Jaynes–Cummings–Hubbard model on the sodalite net at filling 1/2

Each site of the infinite sodalite net (the corners and edges of space-filling truncated octahedra) holds any number of photons a, and one two-level atom with lowering operator σ, so that n = a†a + σ†σ counts excitations. A site has 4 neighbours.
H = −Σ_⟨ij⟩ K_ij + Σ u_i, with K_ij = a_i†a_j + h.c. and u = −12σ†σ − 12(a†σ + σ†a).
Bound e, the lowest energy per site at mean density ⟨n⟩ = 1/2.

Bounds and percentage ranges are rounded outwards (lower ends down, upper ends up), and the tail's coefficients down. Gaps and other percentages come from the printed numbers.

Anderson's bound writes H as a sum of overlapping cluster Hamiltonians h, each at least its lowest level. A chemical potential handles the density: replacing u by v = u + 19n shifts e by 9.5. Each h conserves N = Σ n, so small N can be diagonalized (levels at or near the minimum are rounded down, to certified floors). For the tail of large N, h is bounded by a sum of one-site floors, since ±K_ij ≤ n_i + n_j, and a tangent to the lower polariton, −6 − √(36 + 144n), gives u ≥ −1681/116 − (144/29)n.
A bond has h = −K₁₂ + ¼(v₁ + v₂). On |σ, σ⟩, |a, σ⟩, |a, a⟩, |aσ, 0⟩, |a², 0⟩ (symmetrized) it is [7/2, −3√2, 0, 0, 0; −3√2, 13/2, −3√2, −1, 0; 0, −3√2, 19/2, 0, −2; 0, −1, 0, 13/2, −3√2; 0, 0, −2, −3√2, 19/2]. For N = 0…2 the lowest levels are 0, −0.4123, −0.397. For whole n the floor is (291/116)n − 3.6229 ≥ 2.5n − 3.6229 on each end, so h ≥ 2.5N − 7.2458, which is at least 0.2542 from N = 3 on. So e ≥ −9.5 + 2 × (−0.4123) ≥ −10.325.

For the star of bonds around a site, let h be 0.49u + 9.65n at the centre, plus the mean of 0.51u + 10.04n − 2K over its 4 neighbours. For N = 0…5 the lowest levels are 0, −0.231, −0.3, −0.296, −0.217, 0.03, and none is below 1.571 from there to N = 10. For whole n the floor is 5.2168n − 7.1008 ≥ 1.3n − 7.1008 on the centre and 1.3768n − 1.8477 ≥ 1.3n − 1.8477 on each of 4 tips, so h ≥ 1.3N − 14.4916, which is at least −0.1916 from N = 11 on. The stars add up to H with u replaced by u + 19.69n, so e ≥ −9.845 − 0.3 ≥ −10.145.

Trial states bound e from above. The best Gutzwiller product of one-site states that was found has probabilities P(0), P(1), … ≈ 0.505, 0.491, 0.004, <0.001, … with |⟨a⟩| = 0.33 and |⟨σ⟩| = 0.43. From its unrounded amplitudes, on-site energy −9.614 and hopping −0.447 give e ≤ −10.061. Products of clusters of 2 sites, holding 1/4 of the bonds, give −10.067. Those of 4 sites, holding 1/2 of the bonds, give −10.074.

In the table, a cluster's bonds first have equal weights within a class, each with its share of its ends. Then each u, n and bond gets its own weight. The chemical potential is optimized for every entry. Sectors up to the listed N are certified one by one, on symmetric states, which hold the lowest level by Perron–Frobenius. A double star is a bond and every bond that touches it. An asterisk means that the tail's floor is reached, so a higher N could do better. Gaps from the reweighted bounds to −10.074 are relative to T = 0.459, the size of the hopping energy in the cluster product.
clusters | sites | N ≤ | states in the largest sector | e ≥ (equal) | e ≥ (reweighted) | gap | seconds
bonds | 2 | 18 | 37 | −10.325 | −10.325 | 55% | 0.05
pairs of adjacent bonds | 3 | 5 | 56 | −10.189 | −10.189 | 25% | 0.2
4-rings | 4 | 6 | 99 | −10.184 | −10.184 | 24% | 0.1
stars | 5 | 11 | 1376 | −10.144 | −10.143 | 15% | 0.7
double stars | 8 | 14 | 165832 | −11.247* | −10.133* | 13% | 75

For the double stars, leaving the weights of n, of u or of the bonds unoptimized gives −10.199, −10.214 or −10.137. With all weights free, also making equivalent sites agree on every P(n) up to n = 4 gives −10.130. Thus −10.130 ≤ e ≤ −10.074, and the Gutzwiller bound is too high by 2.8% to 16% of T.

With the hopping scaled by s, using reweighted stars:
s | e ≥ | Gutzwiller e ≤
1/4 | −9.799 | −9.781
1/2 | −9.902 | −9.863
3/4 | −10.016 | −9.956
5/4 | −10.283 | −10.180
3/2 | −10.437 | −10.315
2 | −10.788 | −10.637
As e is concave in s, the true hopping energy at s = 1 is at least (−10.788 + 10.074)/1 = −0.714 and at most (−10.074 + 9.799)/0.75 < −0.366.